Sum-rule bounds on the polarizability of H₂GaCl

H₂GaCl is planar (yz), with Ga–Cl in that order along the twofold axis z. It has Ga–H = 1.56 Å, Ga–Cl = 2.17 Å and ∠HGaCl = 115°. Ĥ is the Coulomb Hamiltonian of 8 electrons (42 more are frozen) in 8 orbitals: 5b₂² 13a₁² 5b₁² 6b₂² of Hartree–Fock (RHF) in aug-cc-pVDZ, and the 4 virtual combinations spanning their coupled response to an electric field along x. Its rounded integrals define a finite-basis problem, not the continuum one. Energies are in Eh, with totals counted from E(RHF) = −2383.932 Eh. The Fock levels are 5b₂ −0.486 (39% on Cl), 13a₁ −0.477 (59% on Cl), 5b₁ −0.455 (95% on Cl), 6b₂ −0.427 (58% on Cl), v₁ 0.191, v₂ 0.212, v₃ 0.215 and v₄ 0.464. Percentages are uncertified weights of orbitals on sets of like atoms and, below, of vectors in excitations i → a of the RHF determinant (only the largest are listed).

ψ is the lowest of 468 ¹A₁ states (in C₂v). An excited state n, at ω above it, has strength s = |⟨n|X|ψ⟩|², where X sums the electrons' coordinates. Bound α_xx = 2Σs/ω in atomic units, from the sums m_k = Σsωᵏ, which are expectation values in ψ, and a sharp floor under ω. Bounds are rounded outwards. Widths are taken from the printed bounds; other table entries, intermediate steps and diagnostics use unrounded values.

X takes ψ into 432 excited ¹B₁ states, as 36% 5b₁ → v₂, 22% 5b₂ → v₃ and 18% 6b₂ → v₄. The lowest (90% 5b₁ → v₂) has ω ≥ Δ = 0.425. Both ψ and Δ come from an untimed diagonalization, and are then verified. The sums are m₀ = 6.64845, m₁ = 3.56742, m₂ = 1.96531 and m₃ = 1.11379. Putting every ω at Δ gives Unsöld's α_xx ≤ 2m₀/Δ = 13.297/0.425 ≈ 31.3. The mean is a₁ = m₁/m₀ = 0.53658, so by convexity α_xx ≥ 13.297/0.53658 ≈ 24.78. With the variance b₁² = m₂/m₀ − a₁² ≈ 0.00769, the worst case is a 2×2 matrix with elements a₁, b₁ and a* that has one level at Δ. That needs a* = 0.425 + 0.00769/(0.53658 − 0.425) ≈ 0.4939, so α_xx ≤ 13.297/(0.53658 − 0.00769/0.4939) ≈ 25.53. From m₃ the true element is a₂ ≈ 0.6227, and 13.297/(0.53658 − 0.00769/0.6227) ≈ 25.364 is a lower bound again. In general the sums through m_2k fix k Lanczos steps, and α_xx = 2m₀/(a₁ − b₁²/(a₂ − b₂²/…)). As the derivatives of 1/ω alternate in sign, this is too low when cut off after a_k (Gauss), and too high when closed by the a* that puts a pole at Δ (Radau):
k | a_k | b_k | a* | α_xx ≥ | ≤ | width/middle
1 | 0.5366 | 0.08768 | 0.4939 | 24.78 | 25.53 | 3.0%
2 | 0.6227 | 0.2221 | 0.8080 | 25.364 | 25.430 | 0.26%
3 | 1.637 | 0.4730 | 0.6948 | 25.3948 | 25.4028 | 0.031%
4 | 0.9694 | 0.4845 | 1.280 | 25.4001 | 25.4017 | 0.0063%

The 4 steps take 2 ms. At k = 2, Gauss puts the rounded strengths 4.790 at 0.482 and 1.859 at 0.677, and Radau 2.101 at 0.425, 4.457 at 0.581 and 0.090 at 0.962. The uncertified spectrum's main lines are 0.835 at 0.445 (90% 6b₂ → v₃), 2.92 at 0.520 (82% 5b₂ → v₃) and 1.75 at 0.668 (80% 6b₂ → v₄). Radau's pole at Δ gives 39% of its bound, and the real level 15% of α_xx. The upper side has 43% of the unrounded slack. The oscillator strengths sum to 2m₁ = 7.13, against 8 active electrons.

For comparison, coupled Hartree–Fock with all electrons and all of aug-cc-pVDZ gives α_xx = 32.5 (uncertified). At a frequency ν < 0.425, 2/ω becomes 1/(ω − ν) + 1/(ω + ν). At k = 4, the ν² coefficient of α_xx lies in [98.97, 99.12], and α_xx(ν) in:
ν | k = 1 | k = 2 | k = 4
0.13 | [26.3, 27.5] | [27.13, 27.27] | [27.2005, 27.2056]
0.26 | [32.3, 35.8] | [34.47, 35.22] | [34.795, 34.860]
0.38 | [49.7, 82.0] | [60.5, 76.4] | [64.9, 69.1]

Changing Ga–Cl from 2.17 Å, with new orbitals:
Ga–Cl | Δ | m₀ | a₁ | b₁ | α_xx at k = 1 | at k = 4
1.90 Å | 0.409 | 6.718 | 0.5340 | 0.0964 | [25.16, 26.10] | [25.9476, 25.9499]
3.50 Å | 0.288 | 6.399 | 0.4673 | 0.139 | [27.3, 30.7] | [30.092, 30.110]

So α_xx is lower at 2.17 Å than at any other value shown.